Band bottom of a hexagonal array of quantum dots with space group P3₂12

A particle in the infinite continuum has H = −∇²/(4π²) + V. The cell is spanned by two unit vectors 120° apart and a perpendicular one of length 1. With centres in fractional coordinates, V = −8 in balls of radius 0.15 centred at (0.45, 0.15, 11/60), (0.45, 0.3, 49/60), (0.7, 0.15, 29/60), (0.7, 0.55, 31/60), (0.85, 0.3, 0.85) and (0.85, 0.55, 0.15); and V = 0 elsewhere. Bound its least energy E₀.

Bounds are rounded outwards (lower ones down, upper ones up), and each term in a sum's upper bound is rounded up. Percentage widths come from the printed numbers.

The balls fill f = 6×(4π/3)×0.15³/(√3/2) ≈ 0.09795 of the cell. So ⟨V⟩ ≈ −0.7836, its variance is σ² ≈ 5.655, and −8 ≤ E₀ ≤ −0.78. Wave vectors are listed in the reciprocal basis, so exp(2πi G·r) is periodic for integers G = (h, j, l), and |G|² = (4/3)[h² + hj + j² + 0.75l²]. The ground state is periodic, and every wave but the constant has kinetic energy t = |G|² ≥ 1. Temple's bound fails, since 1 − 8 doesn't exceed ⟨V⟩. Capping all those t at 1 lowers H to 1 + V minus the projector on the constant. So E is a lower bound if 1 + V − E is positive, with harmonic mean at least 1. At E = −7.12 that mean is 1/(0.09795/0.12 + 0.90205/8.12) ≈ 1.078.

The Fourier coefficients are V(G) = V f F S, where F = 3(sin x − x cos x)/x³ at x = 2π|G| × radius, and S is the mean of exp(−2πi G·r) over the centres. Let w sum |V(G)|² over a set of equivalent G, so that by Parseval the w total σ². Among the first shells, it vanishes for (0, 0, 1) and (0, 0, 2). Off the constant, H ≥ t − 8, so by the Schur complement any E below −7 with Σ w/(t − 8 − E) ≤ ⟨V⟩ − E is a lower bound. Try E = −7.01, with F and w calculated from unrounded values:

G | count | t | x | F | S | w | w/(t − 0.99) ≤
(1, 0, 0) | 6 | 4/3 | 1.09 | 0.886 | −0.224 + 0.484i | 0.8226 | 2.396
(1, 0, 1) | 12 | 7/3 | 1.44 | 0.808 | 0.089 − 0.199i | 0.2274 | 0.170
(1, 1, 0) | 6 | 4 | 1.88 | 0.687 | −0.074 | 0.00945 | 0.004
(2, −1, 1) | 6 | 5 | 2.11 | 0.621 | −0.173 − 0.299i | 0.169 | 0.043
(1, 1, 1) | 6 | 5 | 2.11 | 0.621 | −0.175 + 0.304i | 0.175 | 0.044
(2, 0, 0) | 6 | 16/3 | 2.18 | 0.600 | −0.103 + 0.317i | 0.147 | 0.034
(1, 0, 2) | 12 | 16/3 | 2.18 | 0.600 | 0.051 + 0.296i | 0.2385 | 0.055

The remaining 3.866, or 68% of σ², has t ≥ 19/3 and adds at most 0.724. The total, 3.470, is under ⟨V⟩ − E ≥ 6.226, so E₀ ≥ −7.01, which beats −7.12.

In real space, cut out a ball of radius 0.195 around each dot, with a free (Neumann) wall, which can only lower the energy. These don't overlap, and H ≥ 0 between them. At E = −4.45 the radial solution sin(qr)/r has q ≈ 11.8384, no node, and u′/u ≈ −9.128 at r = 0.15. The outer solution, with decay rate 13.254 and no slope at the wall, has the lower value −9.133 there. Joined, they make a positive u with Hu ≥ Eu, so E₀ ≥ −4.45, which is better than −7.01.

Now keep all waves below t = Λ, and write [g] for a function's matrix in them. Schur's bound subtracts ([V²] − [V]²)/(Λ − 8 − E) from [V]. Capping the kinetic energy at Λ replaces [V] by [1/(Λ + V − E)]⁻¹ − Λ + E, since a positive g is at least [1/g]⁻¹. Either way, E is a lower bound if t plus that matrix has no eigenvalue below E.

waves | Λ | Ritz (upper) | Schur | capped | width/(⟨V⟩ − E₀) | time
1 | 1 | −0.78 | −7.81 | −7.12 | 280% | 5 ms
21 | 4 | −1.49 | −6.48 | −5.15 | 162% | 7 ms
59 | 19/3 | −1.77 | −5.44 | −4.17 | 106% | 19 ms
145 | 12 | −2.75 | −3.84 | −3.40 | 29% | 77 ms
405 | 25 | −3.02 | −3.21 | −3.18 | 7.1% | 0.9 s
1057 | 44 | −3.045 | −3.123 | −3.114 | 3.1% | 13 s

So −3.114 ≤ E₀ ≤ −3.045. The table's percentages take ⟨V⟩ − E₀ as 2.2614. From 145 waves on, the width falls about as Λ^−1.7. The Ritz state has kinetic energy 2.3, and 67% of its weight in the balls, which fill 9.8%.

Second-order perturbation theory has Σw/t ≈ 0.617 + 0.097 + 0.002 + 0.034 + 0.035 + 0.028 + 0.045, plus at most 0.611. Its energy, in [−2.26, −1.64], is provably too high.

At other strengths:

V scaled by | ⟨V⟩ | capped, one wave | E₀ from 405 waves
−1 | 0.78 | 0.08 | [0.289, 0.303]
0.25 | −0.20 | −1.17 | [−0.299, −0.292]
1 | −0.78 | −7.12 | [−3.18, −3.02]
4 | −3.13 | −31.11 | [−24.84, −23.84]